An electron in a layer with an electric field, a magnetic field and a Neumann wall: Temple and Lehmann bounds

In effective atomic units, H = −½ d²/dz² + 0.02z + 0.00125z² acts in the 1D continuum region 0 < z < 10, with ψ = 0 at z = 0 and ∂ψ/∂z = 0 at z = 10. The electric force is 0.02, towards the left wall. A magnetic field B = 0.05 lies in the plane of the walls, and the momentum along them centres its parabola at z = 0. Enclose E, the lowest level.

Bounds, including intermediate ones, are rounded outwards (lower ones down, upper ones up). Gaps and percentages come from the printed numbers.

If E < ρ ≤ E₂, the second level, then (H − E)(H − ρ) ≥ 0. That gives Temple's E ≥ ⟨H⟩ − variance/(ρ − ⟨H⟩) whenever ⟨H⟩ < ρ. Since 0.02z + 0.00125z² ≥ 0, and the second level without it is at least 0.111, E₂ ≥ 0.1110. For a higher floor, a polynomial with one node whose local energy Hψ/ψ is proved to exceed 0.291 shows that E₂ does too. Rounding down, take ρ = 0.29.

Put z = 10x and write ψ = f(x). On 0 < x < 1,
  Hf = [−f″ + (40x + 25x²)f]/200.
The measure is dx, and f needs f(0) = 0 and f′(1) = 0. The first three basis functions are
  f₁ = 2x − x²,  Hf₁ = 1/100 + (2/5)x² + (1/20)x³ − (1/8)x⁴
  f₂ = 3x² − 2x³,  Hf₂ = −3/100 + (3/50)x + (3/5)x³ − (1/40)x⁴ − (1/4)x⁵
  f₃ = 4x³ − 3x⁴,  Hf₃ = −(3/25)x + (9/50)x² + (4/5)x⁴ − (1/10)x⁵ − (3/8)x⁶
i, j | ⟨fᵢ, fⱼ⟩ | ⟨fᵢ, Hfⱼ⟩ | ⟨Hfᵢ, Hfⱼ⟩
1, 1 | 8/15 | 481/4200 | 138239/5040000
1, 2 | 13/30 | 1681/16800 | 86243/3360000
2, 2 | 13/35 | 11581/126000 | 138937/5544000
1, 3 | 38/105 | 7411/84000 | 36807/1540000
2, 3 | 9/28 | 10531/126000 | 3757/157500
3, 3 | 2/7 | 54067/693000 | ≈0.0233434837

Alone, f₁ has ⟨H⟩ = 481/2240 ≈ 0.21473 and variance 0.005318. Subtracting 0.005318/0.07527 ≈ 0.07065 gives E ≥ 0.1440.
The 2×2 secular equation ε² − 0.469037ε + 0.0498460 ≈ 0 has roots 0.16274 and 0.30631 (rounded up), so E ≤ 0.16274. Lehmann's vector, which maximizes the Temple bound, is near
  f = 3f₁ − 2f₂ = 6x − 9x² + 4x³,
  Hf = 9/100 − (3/25)x + (6/5)x² − (21/20)x³ − (13/40)x⁴ + ½x⁵,
with ⟨H⟩ = 3113/17100 ≈ 0.1820 and variance 0.002861. Subtracting 0.002861/0.108 ≈ 0.0265 gives E ≥ 0.1555.
The 3×3 secular equation ε³ − 0.9481371ε² + 0.2729192ε − 0.02361259 ≈ 0 has roots 0.16271, 0.29733 and 0.48812 (rounded up), so E ≤ 0.16271. Lehmann's vector is near
  f = 5f₁ + f₂ − 4f₃ = 10x − 2x² − 18x³ + 12x⁴,
  Hf = 1/50 + (27/50)x + (32/25)x² + (17/20)x³ − (77/20)x⁴ + (3/20)x⁵ + (3/2)x⁶,
with ⟨H⟩ ≈ 0.1809 and variance 0.002166. Subtracting 0.002166/0.1091 ≈ 0.0199 gives E ≥ 0.1610.

More polynomials close the gap, which is given relative to Δ = E₂ − E ≈ 0.130:
functions | Ritz upper | Temple with Ritz's vector | Lehmann lower | gap/Δ | seconds
1 | 0.215 | 0.144 | 0.144 | 0.55 | 0.001
2 | 0.1628 | 0.1500 | 0.1558 | 0.054 | 0.003
3 | 0.1628 | 0.1487 | 0.1611 | 0.013 | 0.003
4 | 0.16166 | 0.15995 | 0.16135 | 0.0024 | 0.005
6 | 0.161509 | 0.161452 | 0.161487 | 1.7e-4 | 0.008
8 | 0.161507384 | 0.161507132 | 0.161507288 | 7.4e-7 | 0.01
11 | 0.161507381146 | 0.161507381076 | 0.161507381121 | 1.9e-10 | 0.02

The lower bound that each floor gives, with three functions:
floor | ρ | Lehmann
potential's minimum | 0.111 | no bound
local energy | 0.291 | 0.16130
At ρ = 0.29, raising the lower bound from 0.1611 to 0.161507381121 closes 24% of the 3-function gap.

The lowest level of H + gz is concave in g, with slope ⟨z⟩. Local-energy bounds put it above 0.16191067 at g = 0.0001, above 0.16110361 at g = −0.0001 and below 0.16150739 at g = 0. The two chords give 4.0328 ≤ ⟨z⟩ ≤ 4.0378.